Weighted clusters for the mixed-spin (1/2, 1) Heisenberg model on the bond-decorated hyperhoneycomb lattice, J = (0.6, 1)

Spins 1/2 (A and C sites) and 1 (B sites) sit on the infinite hyperhoneycomb lattice with an extra site on every bond. Its 3D cell has ten sites (A1 to A4, B1, B2, C1 to C4), and C1(0,−1,0) is C1 shifted by (0,−1,0) cells. Each cell's twelve bonds form two symmetry classes:
class 1, J₁ = 0.6: A1–B1, A2–B2, A3–B1, A4–B2 (making three-site paths)
class 2, J₂ = 1: A1–C1, A1–C2, A2–C1(0,−1,0), A2–C2, A3–C3(0,0,1), A3–C4(−1,0,1), A4–C3, A4–C4 (making chains)
H = Σ J Sᵢ·Sⱼ counts each bond once, with ħ = 1. Bound the ground-state energy per site, e.

Bounds are rounded outwards (lower ones down, upper ones up). Unless stated otherwise, gaps and percentages come from the printed numbers.

Let c₁, c₂ be the means of ⟨S·S⟩ over each class. Then e = 0.24 c₁ + 0.8 c₂. Adding angular momenta shows 2c₂ ≥ −1 on a two-arm star (A1, C1, C2) and c₁ + 2c₂ ≥ −3/2 on a three-arm star (A1, C1, C2, B1). Multiplying by 0.16 and 0.24 and summing gives e ≥ −0.5200.

Any state bounds e from above. These repeat a unit along the given cell vectors, perhaps with commuting or disjoint gates on top, so that interval arithmetic can evaluate them on the infinite lattice.
optimized unit | repeated by | e ≤
ten unentangled spins | (1,0,0) (0,1,0) (0,0,1) | −0.32 + 10⁻⁶
ten spins with 12 commuting gates exp(−iθSᶻSᶻ), one a bond, in local axes | (1,0,0) (0,1,0) (0,0,1) | −0.4482
two 10-site clusters | (1,1,0) (1,0,−1) (1,−1,0) | −0.4333
two 10-site clusters joined by five 4-site gates | (1,1,0) (1,0,−1) (1,−1,0) | −0.4625

For Anderson's cluster bound, spread one cell's total couplings, 2.4 for c₁ and 8 for c₂, over the matching terms in a cluster, to make an operator W. Averaged over its symmetry copies, ⟨W⟩ = 10e in the ground state, so e ≥ λ/10 for its lowest eigenvalue λ. The weights can be tuned, and other terms added with weights that cancel over equivalent places, since neither changes that average. These are six of 46 clusters tried with tuned weights, each the best trade-off of bound and simplicity in its size range, except V, picked as a weaker contrast:
I, C1 with its two neighbours and two further sites: C1, A1, A2(0,1,0), C2, B1
II, a class-2 bond with its three neighbours and two further sites: A1, C1, C2, B1, A2(0,1,0), C2(0,1,0), A2
III, C1 with its two neighbours and six further sites: C1, A1, A2(0,1,0), C2, C2(0,1,0), B1, B2(0,1,0), A2, A1(0,1,0)
IV, A1 with its three neighbours and seven further sites: A1, B1, A3, C1, C2, A2, A2(0,1,0), B2, B2(0,1,0), C1(0,−1,0), C2(0,1,0)
V, B1 with its two neighbours and eight further sites: B1, A1, A3, C1, C2, C3(0,0,1), C4(−1,0,1), A2, A2(0,1,0), A4(0,0,1), A4(−1,0,1)
VI, A1 with its three neighbours and nine further sites: A1, B1, A3, C1, C2, A2, A2(0,1,0), B2, B2(0,1,0), C3(0,0,1), C4(−1,0,1), C1(0,−1,0), C2(0,1,0)

The table has certified lower bounds on e, with the number of free weights in brackets. The gap is from a row's best bound to the best trial state's energy, relative to that energy's magnitude, 0.4625.
cluster | sites | bonds by class | equal weights | tuned weights | added pair terms | added four-site terms | gap | seconds
I | 5 | 1+3 | −0.5384 | −0.4903 (2) | −0.4891 (3) | −0.4891 (4) | 5.8% | 0.1
II | 7 | 1+5 | −0.5567 | −0.4860 (4) | −0.4795 (10) | −0.4795 (36) | 3.7% | 0.2
III | 9 | 2+6 | −0.5312 | −0.4763 (2) | −0.4701 (6) | −0.4696 (26) | 1.5% | 0.5
IV | 11 | 4+6 | −0.4977 | −0.4731 (4) | −0.4691 (10) | −0.4688 (58) | 1.4% | 6
V | 11 | 2+8 | −0.5755 | −0.4848 (1) | none free | none free | 4.8% | 0.4
VI | 13 | 4+8 | −0.4796 | −0.4723 (5) | −0.4666 (14) | not run | 0.89% | 6
On VI, tuned weights close 43% of the gap from −0.4796 and added pair terms 33%. The 9 sites of III beat the 11 of V by 0.0152.

Number the sites of IV from 1 to 11. Each row's terms share its weight evenly.
for | terms | equal weight | mean in a ground state of that W | tuned weight
c₁ | 1–2 | 0.6 | −0.509 | 1.3
c₁ | 2–3 | 0.6 | −0.984 | 0
c₁ | 6–8, 7–9 | 1.2 | −0.522 | 1.1
c₂ | 1–4, 1–5 | 8/3 | −0.419 | 4.2
c₂ | 4–7, 5–6 | 8/3 | −0.358 | 2.4
c₂ | 6–10, 7–11 | 8/3 | −0.518 | 1.4
Equal weights let c₂ be −0.518 on 6–10 but −0.358 on the equivalent 4–7. Tuning gives these two terms the weights 0.70 and 1.2, and both means become −0.396 in a mixture of the tuned W's lowest states. For total Sᶻ = 2, 3, 4, 5, 6, W's lowest levels are −4.7310, −4.7310, −4.7310, −3.0945, −1.2475, and no other sector goes below the least of them. With these rounded weights, interval Cholesky factorization proves W ≥ −4.7310, so e ≥ −0.4731.

That optimum still tells apart operators that the lattice makes equivalent. Added terms equalize the sets (a), (b) and (c) in turn, each the best of up to four tried, using four of the six further free weights.
set | added terms | mean just before its turn | weight
(a) | S·S on 2–4, 2–5 | 0.442 | 0.39
(a) | S·S on 4–9, 5–8 | 0.425 | −0.803
(a) | S·S on 8–10, 9–11 | 0.496 | 0.413
(b) | S·S on 2–10, 2–11 | 0.401 | 0.135
(b) | S·S on 4–8, 5–9 | 0.378 | −0.135
(c) | S·S on 1–10, 1–11 | −0.151 | 0.231
(c) | S·S on 4–6, 5–7 | −0.163 | −0.231
The six earlier weights are now 1.456, 0.008, 0.936, 4.666, 2.138, 1.196. With this rounding, W ≥ −4.6930, so e ≥ −0.4693, a gain of 0.0038. With unrounded weights, the three steps bring 92.3%, 4.2% and 3.5% of the gain. The table's −0.4691 comes from a separate certificate, with all ten free weights tuned to seven decimals.

The best lower bound is the table's entry for VI with added pair terms, whose certificate isn't printed. So −0.4666 ≤ e ≤ −0.4625, which is 0.1425 to 0.1466 below the unentangled state's −0.32. Quantum Monte Carlo on 1440 sites at temperature 1/20 gives an uncertified −0.4634 ± 0.0001, 78% of the way from the lower bound to the upper.
uncertified mean | optimum of cluster VI | best trial state | difference × coefficient in e
c₁ | −0.6353 | −0.6333 | 0.0005
c₂ | −0.3926 | −0.3882 | 0.0035
The last column adds up to 0.0040, which differs from cluster VI's gap of 0.0041 owing to rounding.

Retuning cluster IV, without added terms, at other values of J₁ gives these bounds, beside its uncertified means:
J₁ | e ≥ | c₁ | c₂
0 | −0.3652 | −0.04 | −0.46
0.2 | −0.3867 | −0.39 | −0.44
0.4 | −0.4248 | −0.55 | −0.42
0.8 | −0.5282 | −0.72 | −0.37
1 | −0.5882 | −0.78 | −0.35
1.4 | −0.7182 | −0.84 | −0.31
Used as a trial state at another J₁, the original ground state has energy e + (0.4 c₁)(J₁ − 0.6), which can't be below that row's bound. Since e ≤ −0.4625, J₁ = 1 gives c₁ ≥ (−0.5882 + 0.4625)/0.16 ≥ −0.786 and J₁ = 0.2 gives c₁ ≤ (−0.3867 + 0.4625)/(−0.16) ≤ −0.473.